A sum of squares for the Ising model in a tilted field on a star with three arms

Each site has a spin ½ with Pauli matrices X, Y, Z, and a string is a product of these. Enclose the lowest eigenvalue E₀ of
  (a) H = −4Z₁Z₂ − 3Z₁Z₃ − 4Z₁Z₄ − 2X₁ − 4X₂ − 3X₃ − 4X₄ − Z₁ − Z₂ − Z₃ − Z₄
  (b) H = −Z₁Z₂ − Z₁Z₃ − Z₁Z₄ − 2X₁ − 2X₂ − 2X₃ − 2X₄ − Z₁ − Z₂ − Z₃ − Z₄
  (c) H = 3Z₁Z₂ + 3Z₁Z₃ + 3Z₁Z₄ − X₁ − X₂ − X₃ − X₄ − Z₁ − 2Z₂ − 2Z₃ − Z₄

Bounds are rounded outwards (lower ones down, upper ones up). Unless stated otherwise, percentages come from the rounded numbers as printed.

(a) Giving each term its own lowest eigenvalue, E₀ ≥ −28. The aim is to write the energy as a constant plus squares A†A, whose means cannot be negative. H is unchanged by the site permutation (2 4). Average the ground state over the group that this generates, and write ≃ between operators that then have equal means. Then H ≃ −8Z₁Z₂ − 3Z₁Z₃ − 2X₁ − 8X₂ − 3X₃ − Z₁ − 2Z₂ − Z₃. In A†A, two strings with real coefficients leave a cross term only if they commute, and a relative factor i reverses that. Take
  A₁ = 2 − 8Z₁ + 6Z₄ + 3iY₁ − 3iZ₁Y₄
    A₁†A₁ = 122 − 32Z₁ + 24Z₄ − 96Z₁Z₄ − 48X₁ − 36Z₁X₄ ≃ 122 − 32Z₁ + 24Z₂ − 96Z₁Z₂ − 48X₁ − 36Z₁X₂
  A₂ = 8 − 4Z₁Z₂ − 8X₂ − 3iY₂
    A₂†A₂ = 153 − 64Z₁Z₂ − 128X₂ + 24Z₁X₂ − 48Z₂
  A₃ = 6 − 4Z₁Z₃ − 4X₃ − Z₃
    A₃² = 69 − 48Z₁Z₃ − 48X₃ − 12Z₃ + 8Z₁
Let W = 2A₁†A₁ + 3A₂†A₂ + 3A₃², and compare it with the energy term by term:
operator | coefficient in W | in 48H
Z₁Z₂ | 2·(−96) + 3·(−64) = −384 | −384
Z₁Z₃ | 3·(−48) = −144 | −144
X₁ | 2·(−48) = −96 | −96
X₂ | 3·(−128) = −384 | −384
X₃ | 3·(−48) = −144 | −144
Z₁ | 2·(−32) + 3·8 = −40 | −48
Z₂ | 2·24 + 3·(−48) = −96 | −96
Z₃ | 3·(−12) = −36 | −48
Z₁X₂ | 2·(−36) + 3·24 = 0 | 0
1 | 2·122 + 3·153 + 3·69 = 910 | 0
So 48H ≃ W − 910 − 8Z₁ − 12Z₃. As ⟨W⟩ ≥ 0 and no string's mean exceeds 1 in size, E₀ ≥ (−910 − 8 − 12)/48 = −155/8 = −19.375.

For an upper bound, take these blocks side by side (unnormalized, with Z = 1 on ↑):
  7|↑⟩ + |↓⟩ on site 1, with ⟨X₁⟩ = 7/25, ⟨Z₁⟩ = 24/25
  3|↑⟩ + |↓⟩ on site 2, with ⟨X₂⟩ = 3/5, ⟨Z₂⟩ = 4/5
  3|↑⟩ + |↓⟩ on site 3, with ⟨X₃⟩ = 3/5, ⟨Z₃⟩ = 4/5
  3|↑⟩ + |↓⟩ on site 4, with ⟨X₄⟩ = 3/5, ⟨Z₄⟩ = 4/5
A term's mean is the product of its parts' means in the blocks. This gives ⟨H⟩ = −4·(24/25)·(4/5) − 3·(24/25)·(4/5) − 4·(24/25)·(4/5) − 2·(7/25) − 4·(3/5) − 3·(3/5) − 4·(3/5) − 24/25 − 4/5 − 4/5 − 4/5 = −18.968.

Hence −19.375 ≤ E₀ ≤ −18.968, a gap of 2.1% of the trial energy's depth below the spectrum's mean (at 0). Numerically (uncertified) E₀ ≈ −19.0674, so the lower bound has 76% of the slack. Of the unrounded lower bound's slack in the ground state, in shares rounded to add up, the squares in turn hold 51%, 13%, 16%, and the leftover terms 20%.

(b) Term by term, E₀ ≥ −15. H is unchanged by the site permutations (2 3 4) and (2 3). Average the ground state over the group that these generate, and write ≃ between operators that then have equal means. Then H ≃ −3Z₁Z₂ − 2X₁ − 6X₂ − Z₁ − 3Z₂. Take
  A₁ = 3 − Z₁Z₂ − 2X₂ − Z₂
    A₁² = 15 − 6Z₁Z₂ − 12X₂ − 6Z₂ + 2Z₁
  A₂ = 3 − 2X₁ − 2Z₁
    A₂² = 17 − 12X₁ − 12Z₁
Let W = 3A₁² + A₂²:
operator | in W | in 6H
Z₁Z₂ | 3·(−6) = −18 | −18
X₁ | −12 | −12
X₂ | 3·(−12) = −36 | −36
Z₁ | 3·2 − 12 = −6 | −6
Z₂ | 3·(−6) = −18 | −18
1 | 3·15 + 17 = 62 | 0
So 6H ≃ W − 62. As ⟨W⟩ ≥ 0, E₀ ≥ −31/3 ≥ −10.3334.

For an upper bound, take these blocks side by side:
  7|↑↑⟩ + 3|↑↓⟩ + 2|↓↑⟩ + |↓↓⟩ on sites 1 and 3, with ⟨X₁⟩ = 34/63, ⟨Z₁⟩ = 53/63, ⟨X₃⟩ = 46/63, ⟨Z₃⟩ = 43/63, ⟨Z₁Z₃⟩ = 37/63
  2|↑⟩ + |↓⟩ on site 2, with ⟨X₂⟩ = 4/5, ⟨Z₂⟩ = 3/5
  2|↑⟩ + |↓⟩ on site 4, with ⟨X₄⟩ = 4/5, ⟨Z₄⟩ = 3/5
This gives ⟨H⟩ = −(53/63)·(3/5) − 37/63 − (53/63)·(3/5) − 2·(34/63) − 2·(4/5) − 2·(46/63) − 2·(4/5) − 53/63 − 3/5 − 43/63 − 3/5 = −3169/315 ≤ −10.0603.

Hence −10.3334 ≤ E₀ ≤ −10.0603, a gap of 2.7% of the trial energy's depth below the spectrum's mean (at 0). Numerically E₀ ≈ −10.1329, so the lower bound has 73% of the slack. The squares hold 64%, 36%.

(c) Term by term, E₀ ≥ −19. H is unchanged by the site permutation (2 3). Average the ground state over the group that this generates, and write ≃ between operators that then have equal means. Then H ≃ 6Z₁Z₂ + 3Z₁Z₄ − X₁ − 2X₂ − X₄ − Z₁ − 4Z₂ − Z₄. Take
  A₁ = 2 + 2Z₁ − iY₁ + iY₁Z₂
    A₁†A₁ = 10 + 8Z₁ − 4X₁ + 4X₁Z₂ − 2Z₂
  A₂ = 9 + 6Z₁Z₂ − 2X₂ − 3Z₂ − iY₁ + iY₄ + iZ₁Y₄
    A₂†A₂ = 133 + 108Z₁Z₂ − 36X₂ − 54Z₂ − 34Z₁ − 12X₁Z₂ − 2Y₁Y₄
  A₃ = 6 + 9Z₁Z₄ − X₁ − 2Z₁ − 2iZ₁Y₄
    A₃†A₃ = 126 + 108Z₁Z₄ − 12X₁ − 24Z₁ − 36Z₄ − 36X₄ + 4Y₁Y₄
Let W = 6A₁†A₁ + 2A₂†A₂ + A₃†A₃:
operator | in W | in 36H
Z₁Z₂ | 2·108 = 216 | 216
Z₁Z₄ | 108 | 108
X₁ | 6·(−4) − 12 = −36 | −36
X₂ | 2·(−36) = −72 | −72
X₄ | −36 | −36
Z₁ | 6·8 + 2·(−34) − 24 = −44 | −36
Z₂ | 6·(−2) + 2·(−54) = −120 | −144
Z₄ | −36 | −36
X₁Z₂ | 6·4 + 2·(−12) = 0 | 0
Y₁Y₄ | 2·(−2) + 4 = 0 | 0
1 | 6·10 + 2·133 + 126 = 452 | 0
So 36H ≃ W − 452 + 8Z₁ − 24Z₂. Thus E₀ ≥ (−452 − 8 − 24)/36 = −121/9 ≥ −13.4445.

For an upper bound, take these blocks side by side:
  7|↓↑↑⟩ + |↓↑↓⟩ + |↓↓↑⟩ on sites 1, 2 and 3, with ⟨X₁⟩ = 0, ⟨Z₁⟩ = −1, ⟨X₂⟩ = ⟨X₃⟩ = 14/51, ⟨Z₂⟩ = ⟨Z₃⟩ = 49/51, ⟨Z₁Z₂⟩ = ⟨Z₁Z₃⟩ = −49/51
  7|↑⟩ + |↓⟩ on site 4, with ⟨X₄⟩ = 7/25, ⟨Z₄⟩ = 24/25
This gives ⟨H⟩ = 3·(−49/51) + 3·(−49/51) + 3·(−1)·(24/25) − 14/51 − 14/51 − 7/25 + 1 − 2·(49/51) − 2·(49/51) − 24/25 ≤ −13.2768.

Hence −13.4445 ≤ E₀ ≤ −13.2768, a gap of 1.3% of the trial energy's depth below the spectrum's mean (at 0). Numerically E₀ ≈ −13.3867, so the upper bound has 66% of the slack. The squares hold 26%, 13%, 34%, and the leftover terms 27%.